Lower bounds from spin-reflection positivity for a C₁₁H₁₁ radical with one hexagon in the Hubbard model

The molecule is C₁₁H₁₁, with the SMILES [CH2]C1=CC(=C)C(C=C)=CC1=C. Its 11 carbons, numbered in that order, have one π orbital each, and the 11 bonds are 1–2–3–4–5, 6–7–8, 9–10–11, 2–10, 4–6 and 6–9. The Hamiltonian is H = −t Σ hᵢⱼ + U Σ nᵢ↑nᵢ↓, where hᵢⱼ = Σσ (c†ᵢσ cⱼσ + h.c.) hops along a bond. Here t = 1 and U = 2, so energies are in units of t.

E(M) is the lowest energy of this finite lattice model with 11 π electrons and Sᶻ = M, that is, with total spin at least M. We certify these energies and the spin gap.

Bounds are rounded outwards (lower ones down, upper ones up), unless marked ≈. Differences and percentages come from the printed numbers, and errors marked < are rounded up.

Atoms 1, 3, 5, 6, 8 and 10 form one sublattice, against five in the other, and we start from half the difference, M = 1/2. Exchange particles and holes for the down spins, with a sign on one sublattice. A state becomes a 462×462 matrix W, indexed by the occupations a of six up electrons and b of six down holes. H acts as L(W) = TW + WT + D∘W, where T is the spinless hopping, ∘ multiplies entries, and D(a, b) = 12 − 2a·b. The cross term is minus a Gram matrix.

Replacing a Hermitian W by |W| can't raise that term and changes no other, so some lowest state has W₀ ⪰ 0 (Lieb). If W ≻ 0 and L(W) ⪰ eW, then E(1/2) tr(W₀W) = tr(W₀L(W)) ≥ e tr(W₀W). This matrix form of Barta's bound needs only 462×462 factorizations for 213,444 amplitudes. The Hückel levels are ±2.319, ±1.681, ±1.355, ±0.910, ±0.360 and 0. W = 1 has L(W) = 2T, so the lowest six give e ≈ 2×(−6.625) = −13.250. The best determinant found gives −8.19826 and a converged Lanczos vector −8.85839. Errors below are measured from the latter, as shares of the correlation energy between the two, 0.66013.

The matrix exp(−βT) is a projected spin-density-wave state, and multiplying its entries by exp(−gD), a Gutzwiller factor, keeps it positive. With tr W² = 1 and δ = 10⁻⁷ added to the diagonal, the largest e and the Rayleigh quotient bracket E(1/2) (a dash is below −100):

β | g = 0 | g = 0.05 | g = 0.1 | g = 0.2 | g = 0.3
0.3 | [−10.6, −5.5] | [−10.8, −5.1] | [−11.0, −4.8] | [−11.3, −4.1] | [−11.6, −3.5]
0.5 | [−9.74, −7.2] | [−10.0, −6.9] | [−10.1, −6.6] | [−10.5, −5.9] | [−10.8, −5.2]
0.7 | [−23, −7.95] | [−9.77, −7.86] | [−9.58, −7.7] | [−10.0, −7.1] | [−10.4, −6.4]
1.5 | [–, −8.27] | [−42, −8.50] | [−18.0, −8.63] | [−9.38, −8.61] | [−9.56, −8.25]
3 | [–, −8.06] | [−60, −8.37] | [−30, −8.59] | [−20, −8.75] | [−16.4, −8.54]
10 | [–, −7.92] | [–, −8.26] | [–, −8.50] | [−71, −8.69] | [−54, −8.52]

The best lower bound here, at β = 1.5 and g = 0.2, errs by 79%, and the best upper bound, at β = 3 and g = 0.2, by 16%. The latter state's own lower bound is worse than that of W = 1. Lanczos vectors grown from W = 1 needn't be positive, so δ is tuned for their lower bounds.

steps | least eigenvalue of W | δ | E(1/2) ≥ | error | E(1/2) ≤ | error
4 | −0.04 | 0.1 | −10.66 | 273% | −7.229 | 247%
8 | −0.008 | 0.1 | −9.53 | 102% | −8.653 | 31%
12 | −0.003 | 0.1 | −10.67 | 274% | −8.815 | 6.6%
16 | −0.002 | 0.03 | −10.96 | 318% | −8.8502 | 1.2%
24 | −2×10⁻⁴ | 0.001 | −9.32 | 70% | −8.85818 | 0.032%
32 | −2×10⁻⁶ | 10⁻⁴ | −8.921 | 9.5% | −8.85839 | <0.002%

After 95 Lanczos steps, W's eigenvalues begin 0.876, 0.256, 0.216, 0.186 and 0.132. With δ = 10⁻⁹ it proves −8.85840 ≤ E(1/2) ≤ −8.85839, in 2.6 s. Other sectors go the same way.

M | size of W | free electrons | E(M) ≥ | E(M) ≤ | E(M) − E(M − 1)
1/2 | 462 | −13.250 | −8.8584 | −8.8583 | –
3/2 | 330 | −12.530 | −8.4398 | −8.4396 | [0.4185, 0.4188]
5/2 | 165 | −10.710 | −7.2435 | −7.2434 | [1.1961, 1.1964]
7/2 | 55 | −8.000 | −5.4320 | −5.4319 | [1.8114, 1.8116]
9/2 | 11 | −4.638 | −3.0871 | −3.0870 | [2.3448, 2.3450]
11/2 | 1 | 0.000 | 0.0000 | 0.0000 | [3.0870, 3.0871]

So the ground state is a doublet, and the lowest state of higher spin is 0.4185 to 0.4188 above it, against 0.720 for free electrons.